Local-energy lower bounds in the S sector of (t, p, p̄)

Particle 1 is a triton of mass 2.994, 2 is a proton of mass 1, and 3 is an antiproton of mass 1, idealized as nonrelativistic point charges in continuous space. With ħ, e and the proton's mass set to 1,
H = p₁²/5.988 + p₂²/2 + p₃²/2 − 1/r₁ − 1/r₂ + 1/r₁₂,
where r₁ and r₂ are measured from particle 3 and p₃ = −p₁ − p₂.
The S sector has L = 0 and even parity. Its continuum starts at E∞ = −0.37481221…, the 1s energy of (t, p̄), whose reduced mass is about 0.7496. Bound the bottom E₁ of its spectrum from below without knowing any higher level, with gaps relative to |E∞|.

Bounds are rounded outwards (lower ones down, upper ones up). Gaps come from the printed numbers, as does the final percentage, which is rounded up.

Barta's inequality. Take φ = exp(−S), which needn't be normalizable. Writing ψ = φf gives ⟨H⟩ = ∫ |φ|² Σᵢ|∇ᵢf|²/(2mᵢ) + ⟨Hφ/φ⟩, so E₁ is at least the infimum of the local energy Hφ/φ = V + Σᵢ(ΔᵢS − |∇ᵢS|²)/(2mᵢ). The poles of the potential V cancel if S's slope in each distance is exactly that pair's reduced mass times its attraction, here (1497/1997) × 1, 0.5 × 1 and −(1497/1997) × 1. That gives S₀ ≈ 0.749624r₁ + 0.5r₂ − 0.749624r₁₂ and, with θᵢ the angle at particle i,
Hφ/φ ≈ −1.000 + 0.188 cos θ₁ + 0.375 cos θ₂ − 0.375 cos θ₃.
This is least on a straight line, since a stationary triangle would need all three cosines' coefficients to share a strict sign. With particle 1, 2 or 3 in the middle it is −1.188, −1.562 or −0.062, so E₁ ≥ −1.57. Dropping the repulsion and p₃² gives −1.997, which is worse. From above, 126 Hylleraas terms reach only −0.374757, so the bound is E₁ ≤ E∞ ≤ −0.374812.

Cubic corrections. Take S = S₀ + P/(ℓ² + r₁² + r₂²) with ℓ = 4, where the cubic P leaves those slopes unchanged wherever two particles meet. Hφ/φ is concave in P, so the best P solves a convex problem. Its terms were dropped one at a time, always the one least missed on a sample of triangles. The table admits them in the reverse order, and gives the best bound so far:
term added | E₁ ≥ | gap/|E∞|
r₁₂² | −1.57 | 3.2
r₁(r₂² − r₁₂²) | −1.189 | 2.2
r₂(r₁² − r₁₂²) | −1.054 | 1.8
r₂³ | −1.008 | 1.7
r₁₂³ | −0.993 | 1.6
r₁³ | −0.965 | 1.6
[r₁r₂(r₁ + r₂ − r₁₂) + r₁₂(r₁² + r₂²)/2] | −0.782 | 1.1
r₂² | −0.741 | 0.98
r₁² | −0.723 | 0.93
r₁₂(r₁² − r₂²) | −0.721 | 0.92
With all the terms, ℓ = 1 gives −0.872, ℓ = 8 gives −0.883 and ℓ = 20 gives −1.217.

Certificates. Clearing denominators turns Hφ/φ − E into a polynomial of degree 11, and its Bernstein coefficients are checked to be nonnegative on boxes of size and shape that cover all triangles, however large. With P's coefficients rounded, which can cost a little,
P = 1.6r₁₂² − 0.39r₁(r₂² − r₁₂²) proves E₁ ≥ −1.198;
P = 3.25r₁₂² − 0.673r₁³ − 0.608r₂³ − 0.702r₁₂³ − 1.01r₁(r₂² − r₁₂²) − 0.976r₂(r₁² − r₁₂²) + 1.09[r₁r₂(r₁ + r₂ − r₁₂) + r₁₂(r₁² + r₂²)/2] proves E₁ ≥ −0.79;
P = 1.12r₁² + 0.933r₂² + 2.73r₁₂² − 0.719r₁³ − 0.672r₂³ − 0.643r₁₂³ − 0.931r₁(r₂² − r₁₂²) − 0.882r₂(r₁² − r₁₂²) + 1.02[r₁r₂(r₁ + r₂ − r₁₂) + r₁₂(r₁² + r₂²)/2] proves E₁ ≥ −0.724. On a few triangles, the local energy of S₀ compares as follows with that for the last P, whose three parts use the unrounded slopes:
r₁, r₂, r₁₂ | Hφ/φ for S₀ | S's three slopes | V | terms linear in S | quadratic term | Hφ/φ
1, 2, 3 | −0.06 | 0.903, 0.547, −0.00205 | −1.1667 | 1.7102 | −0.3476 | 0.1959
1, 5, 4 | −1.19 | 0.732, −0.0875, 0.247 | −0.95 | 0.90 | −0.26 | −0.31
1, 5, 6 | −0.06 | 0.890, 0.0733, 0.0972 | −1.03 | 1.17 | −0.51 | −0.37
2, 1, 1 | −1.56 | 0.630, 0.507, −0.296 | −0.50 | 1.08 | −0.99 | −0.41
2, 3, 4 | −0.45 | 0.736, 0.259, 0.200 | −0.58 | 0.41 | −0.49 | −0.66
3, 4, 5 | −0.59 | 0.570, 0.0675, 0.294 | −0.38 | 0.07 | −0.33 | −0.64
5, 2, 4 | −1.19 | 0.133, 0.426, 0.293 | −0.45 | 0.45 | −0.26 | −0.26
6, 8, 10 | −0.59 | 0.461, −0.131, 0.255 | −0.19 | −0.07 | −0.20 | −0.46

What holds the cubic bound down at ℓ = 4. The dual optimum (uncertified) is a distribution over the triangles where Hφ/φ is least. Each row merges nearby triangles and shows the heaviest:
weight | r₁, r₂, r₁₂
44% | 2.74, 3.74, 5.46
26% | 1.06, 1.06, ≈ 0 (flat)
13% | infinitely large, as 1.00 : 1.00 : ≈ 0 (flat)
8% | ≈ 0, 3.57, 3.57 (flat)
6% | infinitely large, as 1.00 : ≈ 0 : 1.00 (flat)
2% | infinitely large, as ≈ 0 : 1.00 : 1.00 (flat)
1% | all others

Higher degrees. Take S = S₀ + P/(ℓ² + r₁² + r₂²)ⁿ, with P of degree 2n + 1 and ℓ from a coarse scan:
n | coefficients | ℓ | E₁ ≥ | gap/|E∞| | seconds
1 | 10 | 4 | −0.721 | 0.92 | 1
2 | 40 | 4 | −0.4048 | 0.080 | 5
3 | 98 | 4 | −0.375514 | 0.0019 | 80
So −0.375514 ≤ E₁ ≤ −0.374812. That doesn't decide whether the p binds, but any binding is under 0.19% of |E∞|.